Cutting a C₂₄H₁₈ hydrocarbon with four hexagons into fragments: lower bounds in the Hubbard model

The molecule is C₂₄H₁₈, with the SMILES C=Cc1ccc2c(ccc3ccc(C=Cc4ccccc4)cc32)c1. Its 24 carbons, numbered in that order, have one π orbital each, and the 27 bonds are 1–2–…–21, 22–23, 3–24, 6–23, 7–24, 10–23, 13–22 and 16–21. The Hamiltonian is H = −t Σ hᵢⱼ + U Σ nᵢ↑nᵢ↓, where hᵢⱼ = Σσ (c†ᵢσ cⱼσ + h.c.) hops along a bond. Here t = 1 and U = 3, so energies are in units of t.

We bound E₀, the lowest energy of this finite lattice model with 24 π electrons, using interacting pieces of at most six atoms.

Bounds are rounded outwards (lower ones down, upper ones up), unless marked “about”. Gaps and percentages come from the printed numbers.

From above, the best determinant found, which breaks spin symmetry with |n↑ − n↓| up to 0.77, gives −15.758 and a matrix-product state of bond dimension 300 gives E₀ ≤ −18.459, with a hopping energy of −29.0. For a lower bound, put xᵢ = nᵢ − 1 and qᵢ = xᵢ²/2. Since Σxᵢ = 0, the on-site terms equal 3Σqᵢ. If H is cut into pieces, E₀ is at least the sum of their lowest eigenvalues, each taken over all electron numbers N and spins S (Anderson's bound).

Start with the bonds. Each term is shared equally among those of the 27 pieces that contain it. Like pieces share a row.

piece | how many | N, S | energy ≥
−h₁₂ + 3q₁ + (3/2)q₂ | 1 | 2, 0 | −1.1697
−h₂₃ + (3/2)q₂ + q₃ | 15 | 2, 0 | −1.4704
−h₄₅ + (3/2)(q₄ + q₅) | 8 | 2, 0 | −1.3861
−h₆₇ + q₆ + q₇ | 3 | 2, 0 | −1.5616

So E₀ ≥ −1.1697 − 15×1.4704 − 8×1.3861 − 3×1.5616 = −38.9993. The pieces' ground states disagree: ⟨q₂⟩ is 0.127 in {1, 2} but 0.175 in {2, 3} (the symmetry-averaged trial state has 0.127). Moving a little of a term to the piece where it contributes the higher energy raises the sum.

The next table tunes the shares, then adds a free-electron piece that spans the whole graph (its minimum is −Σ|one-electron levels|), and then lets overlapping pieces trade terms Sᵢ·Sⱼ, xᵢxⱼ and longer hops that cancel in the sum. A piece that lies inside a larger one is dropped. A linking piece is a bond that those rings miss, with its neighbours if that makes at most six.

pieces | how many | atoms in each | equal | tuned | free piece | trades | gap/hopping energy | seconds
bonds | 27 | 2 | −39.00 | −38.93 | −28.10 | −28.10 | 33% | 4.6
stars (an atom and its neighbours) | 23 | 3–4 | −24.04 | −21.55 | −21.55 | −21.40 | 10% | 7.5
connected triples | 37 | 3 | −26.33 | −24.27 | −23.27 | −23.22 | 16% | 14
hexagons with linking pieces | 8 | 4–6 | −22.67 | −21.57 | −21.13 | −20.74 | 7.9% | 17
connected sets of four | 57 | 4 | −26.03 | −21.20 | −21.20 | −20.37 | 6.6% | 62
bonds with all their neighbours | 26 | 4–6 | −23.82 | −20.83 | −20.83 | −19.79 | 4.6% | 76

For the bonds with all their neighbours, the three steps remove 56%, 0% and 19% of the equal shares' gap. The connected sets of four end above the hexagons with linking pieces, although the latter have up to six atoms. Without the free piece, the tuned bonds do worse than simply dropping U, which gives about −32.76.

Here is a whole certificate on the hexagons with linking pieces, with the shares from the column “free piece” rounded. One piece is left with no terms. A piece's slack is its mean in the trial state less its bound.

piece | copies | N, S | energy ≥ | slack
−(h₁₂ + h₂₃) − 0.4(h₃₄ + h₃,₂₄) + 3(q₁ + q₂) + 2.4q₃ + 0.2q₄ + 0.1q₂₄ | 1 | 5, 1/2 | −2.083 | 0.123
−0.6(h₃₄ + h₃,₂₄ + h₇,₂₄) − 0.9h₄₅ − 0.7h₅₆ − 0.3h₆₇ + 0.6q₃ + 2.8q₄ + 3q₅ + 2.1q₆ + 1.5q₇ + 2.9q₂₄ | 1 | 6, 0 | −2.556 | 0.405
−0.3(h₆₇ + h₁₀,₂₃) − 0.2h₆,₂₃ − 0.7h₇₈ − 0.9h₈₉ − 0.8h₉,₁₀ + 0.9q₆ + 1.5q₇ + 3(q₈ + q₉) + 1.4q₁₀ + 1.1q₂₃ | 1 | 6, 0 | −2.222 | 0.550
−0.8h₁₀,₁₁ − 0.3h₁₀,₂₃ − h₁₁,₁₂ − 0.4(h₁₂,₁₃ + h₁₃,₂₂) − 0.5h₂₂,₂₃ + 1.6q₁₀ + 3q₁₁ + 2.7q₁₂ + 0.1q₁₃ + 2.6q₂₂ + 1.9q₂₃ | 1 | 6, 0 | −2.381 | 0.399
−0.6(h₁₂,₁₃ + h₁₄,₁₅) − h₁₃,₁₄ − 0.5h₁₃,₂₂ + 0.3q₁₂ + 2.9q₁₃ + 2.8q₁₄ + 0.5q₁₅ + 0.4q₂₂ | 1 | 5, 1/2 | −2.044 | 0.280
−0.4h₁₄,₁₅ − h₁₅,₁₆ − 0.7(h₁₆,₁₇ + h₁₆,₂₁) + 0.2q₁₄ + 2.5q₁₅ + 3.3q₁₆ + 0.3(q₁₇ + q₂₁) | 1 | 5, 1/2 | −2.109 | 0.259
−0.3(h₁₆,₁₇ + h₁₆,₂₁) − (h₁₇,₁₈ + h₁₈,₁₉ + h₁₉,₂₀ + h₂₀,₂₁) − 0.3q₁₆ + 2.7(q₁₇ + q₂₁) + 3(q₁₈ + q₁₉ + q₂₀) | 1 | 6, 0 | −3.421 | 0.101
−0.1(h₄₅ + h₈₉ + h₁₃,₂₂) − 0.3(h₅₆ + h₇₈) − 0.4(h₆₇ + h₇,₂₄ + h₁₀,₂₃) − 0.8h₆,₂₃ − 0.2(h₉,₁₀ + h₁₀,₁₁) − 0.5h₂₂,₂₃ | 1 | free | −4.424 | 0.663

So E₀ ≥ −2.083 − 2.556 − 2.222 − 2.381 − 2.044 − 2.109 − 3.421 − 4.424 = −21.240. The slacks add up to 2.780, which is this certificate's gap up to rounding, and 24% of that lies in the free piece. The best entry in the table of all the cuts gives −19.79 ≤ E₀ ≤ −18.459.